The low levels of HeH₁₀¹¹⁺ as a centred pentagonal prism

Nucleus 1 (charge 2) is at (0,0,0); nuclei 2–6 (charge 1) are at height z = 1.8, 2.55 from the z axis, at azimuths 0°, 72°, …, 288°; nuclei 7–11 (charge 1) are at height z = −1.8, 2.55 from the z axis, at azimuths 0°, 72°, …, 288°. They are held fixed. An electron in ℝ³, at distances r₁, …, r₁₁ from them, has H = −½Δ − 2/r₁ − 1/r₂ − … − 1/r₁₁ in atomic units. Which levels lie below −3.125, and in what order?

Bounds are rounded outwards (lower ones down, upper ones up). Gaps come from the printed bounds.

The point group D₅h makes the sites within {2–11} equivalent. Its 8 symmetry sectors are named here by a function that belongs to each, about the centroid, (s) being the invariant one and φ the azimuth; (x,y), (xy), (xz) and (xyz) are 2-fold. The second level of (s) is called 2(s). One s orbital on each of the 11 sites spans 2×(s), (x,y), (z), (xy), (xz) and (xyz), and the 33 p orbitals span 2×(s), 4×(x,y), 3×(z), 3×(xy), 3×(xz), 3×(xyz), (sin 5φ) and (z sin 5φ).

The table gives the distances Rᵢⱼ and, from their unrounded values, the potential of the other charges Zⱼ and ⟨H⟩ (rounded up) in each nucleus's own 1s orbital.
site | to 1 | to 2–11 | Σ Zⱼ/Rᵢⱼ | 1s energy
1 | – | 3.12 (×10) | 3.20 | −5.20
2 | 3.12 | 2.998 (×2), 3.6, 4.68 (×2), 4.85 (×2), 6.04 (×2) | 2.76 | −3.24

By Birman–Schwinger, the levels below −(2.5)²/2 are as many as the eigenvalues above 2.5 of Σ ZᵢPᵢₙ/n, where Zᵢ is site i's charge and Pᵢₙ projects on its shell n of Sturmians (hydrogen orbitals with exponent 2.5) in the inner product of −½Δ + 3.125. Past shell N, replacing 1/n by 0 can only lower that count, and by 1/(N+1) only raise it. The larger count is finite once 12/(N+1) < 2.5, from N = 4 on. Interval arithmetic gives these numbers of levels in each sector, and of states in all:
N | (s) | (x,y) | (z) | (xy) | (xz) | others | states | time
2 | ≥0 | ≥0 | ≥0 | ≥0 | ≥0 | ≥0 | ≥0 | 20 ms
3 | ≥0 | ≥0 | ≥0 | ≥0 | ≥0 | ≥0 | ≥0 | 20 ms
4 | 0–14 | 0–15 | 0–12 | 0–14 | 0–14 | 0–19 | 0–144 | 80 ms
6 | 1–3 | 0–2 | 0–2 | 0–1 | 0–1 | 0–1 | 1–15 | 0.1 s
8 | 2 | 1 | 1 | 0–1 | 0–1 | 0 | 5–9 | 0.4 s
12 | 2 | 1 | 1 | 1 | 1 | 0 | 9 | 4.4 s
So exactly 9 states, not counting spin, lie below −3.125.

Moving the exponent from 2.5 until a count changes encloses each level E.
level | N=4 (0.3 s) | N=8 (0.7 s) | N=13 (7.8 s) | functions | last gap/(−E)
1(s) | [−8.01, −3.11] | [−5.48, −4.92] | [−5.26, −5.13] | 528 | 3%
2(s) | [−5.15, −1.96] | [−3.76, −3.44] | [−3.667, −3.616] | 528 | 1%
1(x,y) | [−5.14, −2.23] | [−3.701, −3.612] | [−3.6818, −3.6735] | 910 | 0.2%
1(z) | [−5.14, −2.22] | [−3.706, −3.612] | [−3.6861, −3.6773] | 515 | 0.2%
1(xy) | [−5.13, −1.70] | [−3.28, −3.01] | [−3.212, −3.188] | 907 | 0.8%
1(xz) | [−5.13, −1.76] | [−3.38, −3.10] | [−3.319, −3.295] | 892 | 0.7%
Of 14 pairs of levels in different sectors, these columns order 0, 10 and 13. N = 13 proves 1(s) < (1(z), 1(x,y), overlapping) < 2(s) < 1(xz) < 1(xy).

The counts are also what Lehmann's method needs. If (H−λ)(H+3.125) is negative on the span of m independent trial functions of a sector, the top m of its counted levels lie above λ. With Ritz's upper bounds, even-tempered s, p, d and f Gaussians of that symmetry give
1(x,y) in [−3.67913, −3.67901] (171 functions, 506 s);
1(z) in [−3.68330, −3.68316] (126 functions, 79 s).
Taking the better of each pair of bounds, 1(s) < 1(z) < 1(x,y) < 2(s) < 1(xz) < 1(xy). For the ground level, the first table's −5.20 is a better ceiling.

The first excitation, to 1(z), costs between 1.51 and 1.58.

With all lengths times 0.5, N = 13 gives 1(s) in [−8.395, −8.370], 1(z) in [−6.3241, −6.3183], 1(x,y) in [−6.3154, −6.3099], 2(s) in [−5.785, −5.752], 1(xz) in [−5.261, −5.248] and 1(xy) in [−5.0184, −5.0093]. So these levels have the same order at both sizes.